Handy–Bessis bounds for the potential 2x⁴ − 3x² on x > 0

A particle is held in x > 0 by a hard wall, where ψ = 0. It has H = ½p² + V, with V = 2x⁴ − 3x² and ħ = m = 1. Bound the lowest level, E₀.

Bounds, including derived ones, are rounded outwards (lower ones down, upper ones up). Widths and widening factors come from the printed numbers.

The lowest state has no node, so μₜ = ∫xᵗψ dx are the moments of a positive measure. For a test function h, (H − E)h = R with
  R = −0.5h″ + (2x⁴ − 3x² − E)h.
At E = E₀, ∫Rψ dx = −σh(0), where σ = 0.5|ψ′| at x = 0. Taking h = xᵗ gives
  2μₜ₊₄ − 3μₜ₊₂ − Eμₜ − 0.5t(t − 1)μₜ₋₂ + σδₜ₀ = 0
With μ₀ = 1, in terms of E, μ₁, μ₂, μ₃ and μ₄,
  σ = E + 3μ₂ − 2μ₄
  μ₅ = 0.5Eμ₁ + 1.5μ₃
  μ₆ = 0.5 + 0.5Eμ₂ + 1.5μ₄
  μ₇ = 1.5μ₁ + 0.75Eμ₁ + 2.25μ₃ + 0.5Eμ₃

Their Hankel matrix must be positive, also when weighted by x. For instance,
  μ₃μ₅ − μ₄² = 0.5Eμ₁μ₃ + 1.5μ₃² − μ₄² ≥ 0
  μ₄μ₆ − μ₅² = 0.5μ₄ − 0.25E²μ₁² − 1.5Eμ₁μ₃ + 0.5Eμ₂μ₄ − 2.25μ₃² + 1.5μ₄² ≥ 0
Where that fails, some h has R > 0 and is not negative at a wall, which the integral above forbids at E₀. At E = 0.2,
  h = x⁴ − 2x³ − 3x² + 6.3x + 0.1
  h″ = 12x² − 12x − 6
  R = 2x⁸ − 4x⁷ − 9x⁶ + 18.6x⁵ + 9x⁴ − 18.5x³ − 5.7x² + 4.74x + 2.98
R is positive for x > 0, with minimum 0.11 at x ≈ 0.974. As h > 0 too, the local energy E + R/h exceeds E, and E₀ > 0.2 (Barta).
At E = 1.3,
  h = x⁶ − 5x⁵ + 7x⁴ − 0.5x³ − 1.3x² − 3.3x + 0.04
  h″ = 30x⁴ − 100x³ + 84x² − 3x − 2.6
  R = 2x¹⁰ − 10x⁹ + 11x⁸ + 14x⁷ − 24.9x⁶ + 1.4x⁵ − 20.12x⁴ + 60.55x³ − 40.43x² + 5.79x + 1.248
R is positive for x > 0, with minimum 0.071 at x ≈ 0.583. Here h(0) = 0.04, and h changes sign at x ≈ 0.0121 and 1.81. Kept only where h < 0, so that hR < 0, the test function is a trial state of energy below E, so E₀ < 1.3.
The table has the best bounds found as more moments are used, each with an exactly checked h. Diagonalization guides the search for E. The interval's width is relative to the first excitation energy, E₁ − E₀ ≈ 5.10.

moments up to | matrix size | E₀ | width | seconds
x⁴ | 3 | ≥ −1.2 | — | 0.03
x⁶ | 4 | ≥ −1.2 | — | 0.03
x⁸ | 5 | ≥ 0.4 | — | 0.04
x¹⁰ | 6 | [0.49, 1.19] | 0.14 | 0.05
x¹² | 7 | [0.933, 1.18] | 0.048 | 0.07
x¹⁴ | 8 | [0.934, 0.990] | 0.011 | 0.07
x¹⁶ | 9 | [0.9763, 0.990] | 0.0027 | 0.1
x²⁰ | 11 | [0.97859, 0.9793] | 1.4×10⁻⁴ | 0.1
x²⁴ | 13 | [0.978700, 0.978727] | 5.3×10⁻⁶ | 0.2
x²⁸ | 15 | [0.97870515, 0.9787063] | 2.3×10⁻⁷ | 0.3

With moments up to x¹²: leaving out the matrix weighted by x widens the interval to [−0.5, 2.8], by a factor of 13. Any positive factor may multiply both the measure and the test function, which changes the recursion. With moments up to x¹², and factors scaled to the diagonalized state's size:

factor | E₀ | width
exp(−0.7x) | [0.88, 1.08] | 0.039
exp(−2x) | [0.82, 1.04] | 0.043
exp(−5x) | [0.73, 1.11] | 0.075
exp(−0.4x²) | [0.91, 1.013] | 0.020
exp(−x²) | [0.965, 1.006] | 0.0080
exp(−2x²) | [0.946, 0.986] | 0.0078

With the factor exp(−2x²),
  R = −0.5h″ + 4xh′ + (2x⁴ − 11x² + 2 − E)h
  2μₜ₊₄ − 11μₜ₊₂ + [2(2t + 1) − E]μₜ − 0.5t(t − 1)μₜ₋₂ + σδₜ₀ = 0
At E = 0.92,
  h = x⁶ + 10x⁵ − 10x⁴ + 15x³ − 2.8x² + 4.96x + 0.002
  h′ = 6x⁵ + 50x⁴ − 40x³ + 45x² − 5.6x + 4.96
  h″ = 30x⁴ + 200x³ − 120x² + 90x − 5.6
  R = 2x¹⁰ + 20x⁹ − 31x⁸ − 80x⁷ + 129.48x⁶ + 55.72x⁵ − 154.996x⁴ + 41.64x³ + 34.554x² − 19.8032x + 2.80216
R is positive for x > 0, with minimum 0.011 at x ≈ 0.750. Also h > 0, so E₀ > 0.92.
At E = 0.99,
  h = x⁸ − 3.7x⁷ + 4.9x⁶ − 4.7x⁵ + 1.45x⁴ − 1.84x³ − 0.015x² − 0.945x + 0.0004
  h′ = 8x⁷ − 25.9x⁶ + 29.4x⁵ − 23.5x⁴ + 5.8x³ − 5.52x² − 0.03x − 0.945
  h″ = 56x⁶ − 155.4x⁵ + 147x⁴ − 94x³ + 17.4x² − 11.04x − 0.03
  R = 2x¹² − 7.4x¹¹ − 1.2x¹⁰ + 31.3x⁹ − 17.99x⁸ − 59.317x⁷ + 78.569x⁶ − 2.697x⁵ − 48.6697x⁴ + 33.4566x³ − 8.83955x² + 0.78555x + 0.015404
R is positive for x > 0, with minimum 0.0016 at x ≈ 0.318. Here h(0) = 0.0004, and h changes sign at x ≈ 4.23×10⁻⁴ and 2.44, so E₀ < 0.99.

moments up to | E₀ with this factor | width | seconds
x⁴ | ≥ −13.2 | — | 0.04
x⁶ | ≥ −4.4 | — | 0.05
x⁸ | [0.2, 2.7] | 0.49 | 0.05
x¹⁰ | [0.935, 1.24] | 0.060 | 0.07
x¹² | [0.946, 0.986] | 0.0078 | 0.08
x¹⁴ | [0.9753, 0.9805] | 0.0010 | 0.09
x¹⁶ | [0.97862, 0.9794] | 1.5×10⁻⁴ | 0.09
x²⁰ | [0.978698, 0.9787095] | 2.3×10⁻⁶ | 0.1
x²⁴ | [0.97870521, 0.97870542] | 4.1×10⁻⁸ | 0.2

Let E* be the lowest level for V = 2x⁴ − 1.5x². With test functions exp(−2x²) h,
  R = −0.5h″ + 4xh′ + (2x⁴ − 9.5x² + 2 − E)h
  2μₜ₊₄ − 9.5μₜ₊₂ + [2(2t + 1) − E]μₜ − 0.5t(t − 1)μₜ₋₂ + σδₜ₀ = 0
  σ = −2 + E + 9.5μ₂ − 2μ₄
  μ₅ = −3μ₁ + 0.5Eμ₁ + 4.75μ₃
  μ₆ = 0.5 − 5μ₂ + 0.5Eμ₂ + 4.75μ₄
At E = 1.8,
  h = x⁴ + 0.4x³ − 0.1x² + 0.85x + 0.01
  h′ = 4x³ + 1.2x² − 0.2x + 0.85
  h″ = 12x² + 2.4x − 0.2
  R = 2x⁸ + 0.8x⁷ − 9.7x⁶ − 2.1x⁵ + 17.17x⁴ − 3.195x³ − 6.915x² + 2.37x + 0.102
R is positive for x > 0, with minimum 0.0059 at x ≈ 0.571. Also h > 0, so E* > 1.8.
At E = 2.23,
  h = x⁶ − 3x⁵ + 2x⁴ − 1.8x³ − 0.1x² − 0.9x + 0.003
  h′ = 6x⁵ − 15x⁴ + 8x³ − 5.4x² − 0.2x − 0.9
  h″ = 30x⁴ − 60x³ + 24x² − 10.8x − 0.2
  R = 2x¹⁰ − 6x⁹ − 5.5x⁸ + 24.9x⁷ + 4.57x⁶ − 44.01x⁵ + 17.496x⁴ + 17.364x³ − 12.8055x² + 2.007x + 0.09931
R is positive for x > 0, with minimum 0.014 at x ≈ 0.430. Here h(0) = 0.003, and h changes sign at x ≈ 0.00333 and 2.52, so E* < 2.23.
Moments up to x²⁴ put E* in [2.09091492, 2.09091499], and E* − E₀ in [1.11220950, 1.11220978].